Frustrated array of π junctions on the kagome bilayer: moment bootstrap

On the infinite kagome bilayer (one layer directly above the other), each site has a phase θ and an integer charge n = −i∂/∂θ. A site has 4 in-plane bonds and 1 interlayer bond. With θ_ij = θ_i − θ_j,
H = ½ Σ n_i² + (1/8) Σ_in-plane cos θ_ij + (3/8) Σ_interlayer cos θ_ij.
Bound the ground-state energy per site, e.

Bounds and proved ranges are rounded outwards (lower ends down, upper ends up). Gaps come from the rounded bounds.

A first lower bound is an uncertainty relation. Let C + iS = −(1/8) Σ_in-plane exp i(θ − θ_j) − (3/8) exp i(θ − θ_interlayer) around a site, so that C² + S² ≤ 49/64. For A = n − i(0.6)S, A†A ≥ 0 reads n² ≥ 0.6C − 0.36S². A site's energy is at least ½n² − ½C ≥ 0.18C² − 0.2C − 0.1378125, so e ≥ −0.194.

Trial states give the upper bounds −0.0072 from a mean-field product with |⟨exp iθ⟩| = 0.46; −0.0384 from a product of clusters of 4 sites.

The bootstrap works with the moments of a large periodic lattice's ground state, which stays a ground state when averaged over the space group, complex conjugation, the global phase and (θ, n) → (−θ, −n). Let 1 be a neighbour of site 0 across an in-plane bond and 2 be a neighbour across an interlayer bond, with a prime for another such neighbour, and average over the choices. Products are Weyl-ordered. Then
e = ½⟨n²⟩ + ¼⟨cos(θ₀ − θ₁)⟩ + (3/16)⟨cos(θ₀ − θ₂)⟩.
Minimizing this under constraints that the ground state obeys gives a lower bound. For any operators O, the matrix ⟨O†O′⟩ is positive (positivity), and ⟨[H, O]⟩ = 0 (stationarity). As no O can lower the energy, the matrix G(O, O′) = ½⟨O†[H, O′] + O′†[H, O]⟩ is positive too (stability). For example,
⟨[H, n₀ exp i(θ₀ − θ₁)]⟩ = 1/16 + (3/16)⟨cos(θ₁ − θ₁′)⟩ + (3/16)⟨cos(θ₁ − θ₂)⟩ − ⟨n₀n₁ cos(θ₀ − θ₁)⟩ + ⟨n₀² cos(θ₀ − θ₁)⟩ − (1/16)⟨cos(2θ₀ − 2θ₁)⟩ − (3/16)⟨cos(2θ₀ − θ₁ − θ₁′)⟩ − (3/16)⟨cos(2θ₀ − θ₁ − θ₂)⟩ = 0
⟨[H, n₀ exp i(θ₀ − θ₂)]⟩ = 3/16 + ¼⟨cos(θ₁ − θ₂)⟩ − ⟨n₀n₂ cos(θ₀ − θ₂)⟩ + ⟨n₀² cos(θ₀ − θ₂)⟩ − (3/16)⟨cos(2θ₀ − 2θ₂)⟩ − ¼⟨cos(2θ₀ − θ₁ − θ₂)⟩ = 0
G(n, n) = −¼⟨cos(θ₀ − θ₁)⟩ − (3/16)⟨cos(θ₀ − θ₂)⟩
G(exp(iθ), exp(iθ)) = 1/2
G(n exp(iθ), n exp(iθ)) = 1/8 + (3/2)⟨n²⟩ − ¼⟨cos(θ₀ − θ₁)⟩ − (3/16)⟨cos(θ₀ − θ₂)⟩
G(exp(iθ), n exp(iθ)) = 1/4 + ⟨n²⟩

The first rung is positivity for the operators 1, n₀, and n_j and exp ±iθ_0j for the 5 neighbours j of site 0. Later rungs add stationarity and stability, which grow with the moments in use, and these groups of operators (not counting any that the first rung has):
phases (18 operators): exp iθ within two steps
far (48 operators): n and exp iθ_ij on bonds with an end within one step
two-step (44 operators): exp iθ_ik for two-step paths ijk that contain site 0
doubles (70 operators): exp 2iθ_ij on bonds at site 0, and exp ±i(θ_ji + θ_jk) for paths ijk that contain site 0
kicks (32 operators): exp iθ_i times 1, n_i, n_j or exp iθ_ij on the same bonds
currents (20 operators): n_i exp ±iθ_ij there
Each dual certificate is checked in interval arithmetic. Its residual is controlled by a priori bounds from ⟨n²⟩ ≤ 0.88, which holds because e is at most the energy of n = 0.

Each row keeps the earlier constraints. Where there was a choice, the first column shows the gap that each candidate would leave, and the best was taken. Gaps to −0.0384 are relative to the best trial state's gain over the state n = 0, which is 0.0384.
gap if added | added | moments | largest matrix | e ≥ | gap | seconds (other candidates excluded)
– | first rung | 17 | 17 | −0.1098 | 186% | 0.01
phases 186%, far 176%, two-step 136%, doubles 111%, kicks 89%, currents 90%, stationarity 186%, stability 186% | kicks | 55 | 32 | −0.0726 | 89% | 0.03
phases 84%, far 89%, two-step 88%, doubles 86%, currents 89%, stationarity 85%, stability 86% | phases | 86 | 44 | −0.0706 | 84% | 0.03
far 84%, two-step 84%, doubles 82%, currents 84%, stationarity 80%, stability 80% | stationarity | 86 | 44 | −0.0690 | 80% | 0.05
far 79%, two-step 79%, doubles 78%, currents 76%, stability 73% | stability | 415 | 44 | −0.0664 | 73% | 0.3
far 73%, two-step 73%, doubles 67%, currents 65% | currents | 415 | 44 | −0.0632 | 65% | 0.5
far 61%, two-step 57%, doubles 57% | two-step | 609 | 81 | −0.0603 | 57% | 0.9
far 55%, doubles 51% | doubles | 1039 | 151 | −0.0580 | 51% | 5
– | far | 1600 | 195 | −0.0575 | 50% | 10
The last rung has 108 stationarity equations. Its gap is 60% without currents, 55% without doubles, 55% without two-step, 53% without stability, 52% without stationarity, 51% without far and still 50% without phases or without kicks.

Some optimal moments of the first and last rungs follow. They are uncertified, and quantities at an optimum use their unrounded values. Extremizing a moment on the last rung, with the energy held below the best trial state's, proves a range for it. A dash marks a first-rung moment that isn't in e, or a range that wasn't calculated.
moment | first rung | last rung | proved range
⟨n²⟩ | 0.12 | 0.13 | 0.05 to 0.24
⟨cos(θ₀ − θ₁)⟩ | −0.29 | −0.18 | −0.25 to −0.05
⟨cos(θ₀ − θ₂)⟩ | −0.51 | −0.41 | −0.54 to −0.24
⟨n₀n₁⟩ | – | −0.011 | –
⟨cos(2θ₀ − 2θ₁)⟩ | – | −0.005 | –
At the last optimum, G(exp(iθ), n exp(iθ))² ≤ G(exp(iθ), exp(iθ)) G(n exp(iθ), n exp(iθ)) reads 0.381² ≤ 0.500 × 0.444. In all, −0.0575 ≤ e ≤ −0.0384. Fitted to the last rung's moments, the operator A ≈ n₀ + 0.14i Σ_in-plane sin θ_0j + 0.38i Σ_interlayer sin θ_0j + 0.006i Σ_in-plane sin 2θ_0j + 0.041i Σ_interlayer sin 2θ_0j has ⟨A†A⟩ = 0.0037 before rounding, against 0.13 for its first term alone, so its square is a nearly tight constraint.

With kicks, phases, stationarity, stability and currents added, at other Josephson couplings:
factor | e ≥ | trial state's e | ⟨n²⟩
1/4 | −0.00332 | −0.00243 | 0.0056 to 0.0118
1/2 | −0.0146 | −0.0097 | 0.018 to 0.069
2 | −0.226 | −0.166 | 0.16 to 0.52
4 | −0.648 | −0.566 | 0.39 to 0.73